Order of two Bloch levels at T in an orthorhombic lattice with space group Pban

A particle in the infinite continuum has H = −∇² + V, with

V = 0.3 C₁ + 0.2 C₂ − 0.2 C₃
C₁ = cos z
C₂ = sin x sin y
C₃ = sin 2x cos y sin z

The coordinates are the phases bᵢ·r of the cell's reciprocal basis, so ∇² = ∂x² + 1.5∂y² + 0.5∂z², with energies in units of ħ²b₁²/2m. Reciprocal vectors G = (h, j, l) have integer entries, and |G|² = h² + 1.5j² + 0.5l².

At Bloch vector k = (0, 1/2, 1/2), sector A is even under (x, y, z) → (−x, −y, −z) and (x + π, −y, z). Sector B is even under (x + π, −y, z), and odd under (−x, −y, −z). Bound their lowest levels, E_A and E_B, and Δ = E_B − E_A.

Bounds are rounded outwards (lower ones down, upper ones up), and each term in a sum's upper bound is rounded up. Percentages and bounds on Δ come from the printed numbers.

Term by term V ≥ −(0.3×1 + 0.2×1 + 0.2×1) = −0.7, and subdividing the cell proves V ≥ v = −0.501.

Sector A has symmetrized waves of kinetic energy 0.5, 1.5, 1.5, …, of which 14 are needed.

function | kinetic energy t | mean square
f₁ = cos(y/2) cos(z/2) | 0.5 | 1/4
f₂ = sin(x + z/2) sin(y/2) | 1.5 | 1/4
f₃ = sin(x − z/2) sin(y/2) | 1.5 | 1/4
f₄ = cos(y/2) cos(3z/2) | 1.5 | 1/4
f₅ = cos(2x + z/2) cos(y/2) | 4.5 | 1/4
f₆ = cos(2x − z/2) cos(y/2) | 4.5 | 1/4
f₇ = sin(x + z/2) sin(3y/2) | 4.5 | 1/4
f₈ = sin(x − z/2) sin(3y/2) | 4.5 | 1/4
f₉ = cos(2x + 3z/2) cos(y/2) | 5.5 | 1/4
f₁₀ = cos(2x − 3z/2) cos(y/2) | 5.5 | 1/4
f₁₁ = cos(2x + z/2) cos(3y/2) | 7.5 | 1/4
f₁₂ = cos(2x − z/2) cos(3y/2) | 7.5 | 1/4
f₁₃ = cos(2x + 3z/2) cos(3y/2) | 8.5 | 1/4
f₁₄ = cos(2x − 3z/2) cos(3y/2) | 8.5 | 1/4

C₁f₁ = (1/2) f₁ + (1/2) f₄
C₂f₁ = (1/4) f₂ + (1/4) f₃ + (1/4) f₇ + (1/4) f₈
C₃f₁ = −(1/8) f₅ + (1/8) f₆ − (1/8) f₉ + (1/8) f₁₀ − (1/8) f₁₁ + (1/8) f₁₂ − (1/8) f₁₃ + (1/8) f₁₄
Vf₁ = 0.15 f₁ + 0.05 f₂ + 0.05 f₃ + 0.15 f₄ + 0.025 f₅ − 0.025 f₆ + 0.05 f₇ + 0.05 f₈ + 0.025 f₉ − 0.025 f₁₀ + 0.025 f₁₁ − 0.025 f₁₂ + 0.025 f₁₃ − 0.025 f₁₄

So f₁ has energy θ = 0.5 + 0.15 = 0.65, and squared couplings (after normalization) w₂ = 0.05² = 0.0025, w₃ = 0.05² = 0.0025, w₄ = 0.15² = 0.0225, w₅ = 0.025² = 0.000625, w₆ = 0.025² = 0.000625, w₇ = 0.05² = 0.0025, w₈ = 0.05² = 0.0025, w₉ = 0.025² = 0.000625, w₁₀ = 0.025² = 0.000625, w₁₁ = 0.025² = 0.000625, w₁₂ = 0.025² = 0.000625, w₁₃ = 0.025² = 0.000625 and w₁₄ = 0.025² = 0.000625. Orthogonal to f₁, H ≥ t + v ≥ 1.5 − 0.501 = 0.999. By the Schur complement, any E below 0.999 with Σ w/(t + v − E) ≤ θ − E is a lower bound. At E = 0.581 the sum is 0.0275/0.418 + 0.00625/3.418 + 0.00125/4.418 + 0.00125/6.418 + 0.00125/7.418 ≤ 0.0658 + 0.0019 + 0.0003 + 0.0002 + 0.0002 = 0.0684, and θ − E = 0.069, so E_A ≥ 0.581. Temple's inequality, with variance Σw = 0.0375 and the second level at least 0.999, gives 0.65 − 0.0375/0.349 ≥ 0.542. V averages 0 in f₄, so f₁ + u f₄ has energy (0.65 + 0.3 u + 1.5 u²)/(1 + u²), and u = −0.17 gives E_A ≤ 0.625.

Sector B starts at t = 0.5, 1.5, 1.5, …, of which 14 are needed.

function | t | mean square
g₁ = cos(y/2) sin(z/2) | 0.5 | 1/4
g₂ = cos(x + z/2) sin(y/2) | 1.5 | 1/4
g₃ = cos(x − z/2) sin(y/2) | 1.5 | 1/4
g₄ = cos(y/2) sin(3z/2) | 1.5 | 1/4
g₅ = sin(2x + z/2) cos(y/2) | 4.5 | 1/4
g₆ = sin(2x − z/2) cos(y/2) | 4.5 | 1/4
g₇ = cos(x + z/2) sin(3y/2) | 4.5 | 1/4
g₈ = cos(x − z/2) sin(3y/2) | 4.5 | 1/4
g₉ = sin(2x + 3z/2) cos(y/2) | 5.5 | 1/4
g₁₀ = sin(2x − 3z/2) cos(y/2) | 5.5 | 1/4
g₁₁ = sin(2x + z/2) cos(3y/2) | 7.5 | 1/4
g₁₂ = sin(2x − z/2) cos(3y/2) | 7.5 | 1/4
g₁₃ = sin(2x + 3z/2) cos(3y/2) | 8.5 | 1/4
g₁₄ = sin(2x − 3z/2) cos(3y/2) | 8.5 | 1/4

C₁g₁ = −(1/2) g₁ + (1/2) g₄
C₂g₁ = −(1/4) g₂ + (1/4) g₃ − (1/4) g₇ + (1/4) g₈
C₃g₁ = (1/8) g₅ + (1/8) g₆ − (1/8) g₉ − (1/8) g₁₀ + (1/8) g₁₁ + (1/8) g₁₂ − (1/8) g₁₃ − (1/8) g₁₄
Vg₁ = −0.15 g₁ − 0.05 g₂ + 0.05 g₃ + 0.15 g₄ − 0.025 g₅ − 0.025 g₆ − 0.05 g₇ + 0.05 g₈ + 0.025 g₉ + 0.025 g₁₀ − 0.025 g₁₁ − 0.025 g₁₂ + 0.025 g₁₃ + 0.025 g₁₄

Here θ = 0.5 − 0.15 = 0.35, and w₂ = 0.05² = 0.0025, w₃ = 0.05² = 0.0025, w₄ = 0.15² = 0.0225, w₅ = 0.025² = 0.000625, w₆ = 0.025² = 0.000625, w₇ = 0.05² = 0.0025, w₈ = 0.05² = 0.0025, w₉ = 0.025² = 0.000625, w₁₀ = 0.025² = 0.000625, w₁₁ = 0.025² = 0.000625, w₁₂ = 0.025² = 0.000625, w₁₃ = 0.025² = 0.000625 and w₁₄ = 0.025² = 0.000625. E must stay below 1.5 − 0.501 = 0.999. At E = 0.307 the sum is 0.0275/0.692 + 0.00625/3.692 + 0.00125/4.692 + 0.00125/6.692 + 0.00125/7.692 ≤ 0.0398 + 0.0017 + 0.0003 + 0.0002 + 0.0002 = 0.0422, and θ − E = 0.043, so E_B ≥ 0.307. Temple's inequality, with variance Σw = 0.0375, gives 0.35 − 0.0375/0.649 ≥ 0.292. V averages 0 in g₄, so g₁ + u g₄ has energy (0.35 + 0.3 u + 1.5 u²)/(1 + u²), and u = −0.13 gives E_B ≤ 0.331.

So far −0.318 ≤ Δ ≤ −0.25, which already puts B lower. Now let P project on a sector's n functions of least kinetic energy, listed above or not. Ritz's upper bound ignores the rest. Schur's lower bound keeps the couplings to them, but lowers V to −0.501 among them. Aronszajn's lowers W = V + 0.501 ≥ 0 to WP(PWP)⁻¹PW, and also bounds the second level, which Temple's inequality needs.

sector | n | Ritz (upper) | Schur | Aronszajn | Temple | (upper − best lower)/splitting | time
A | 1 | 0.650 | 0.581 | 0.587 | 0.542 | 21% | 4 ms
A | 4 | 0.6196 | 0.6162 | 0.6163 | 0.6024 | 1.1% | 5 ms
A | 15 | 0.61745 | 0.61671 | 0.61672 | 0.61146 | 0.25% | 6 ms
A | 35 | 0.6167835 | 0.6167773 | 0.6167773 | 0.6166975 | 0.0021% | 10 ms
A | 77 | 0.61677777 | 0.61677763 | 0.61677763 | 0.61677459 | 4.8×10⁻⁵% | 22 ms
B | 1 | 0.350 | 0.307 | 0.312 | 0.292 | 13% | 3 ms
B | 4 | 0.3260 | 0.3234 | 0.3234 | 0.3157 | 0.89% | 5 ms
B | 15 | 0.32423 | 0.32361 | 0.32361 | 0.32061 | 0.21% | 6 ms
B | 35 | 0.3236604 | 0.3236565 | 0.3236565 | 0.3236212 | 0.0013% | 9 ms

Hence −0.29312127 ≤ Δ ≤ −0.29311723, and B is lower. Among all the levels at this k (uncertified), E_A is shared by bands 3 and 4 and E_B is shared by bands 1 and 2.

First-order perturbation theory gives Δ = −0.3. Second order gives 0.65 − 0.0275/1 − 0.00625/4 − 0.00125/5 − 0.00125/7 − 0.00125/8 ≈ 0.6204 for A, which is provably too high, by about 1.2% of |Δ|. For B it gives 0.35 − 0.0275/1 − 0.00625/4 − 0.00125/5 − 0.00125/7 − 0.00125/8 ≈ 0.3204, which is provably too low, by about 1.1% of |Δ|.

Against E_B ≈ 0.3236567 (from a more precise calculation), at n = 15 the Ritz value, 0.3242213, is 0.0005646 too high and the Schur bound, 0.3236128, is 0.0000439 too low. The omitted part of the state has mean kinetic energy 6.6 and mean potential −0.06 (uncertified), where the bound assumes −0.501. Giving every omitted function the least of their kinetic energies, 5.5, makes the Schur bound 0.3234460, which multiplies its error by 4.8. Using the floor −0.7 instead makes the Schur bound 0.3235906, which multiplies its error by 1.5.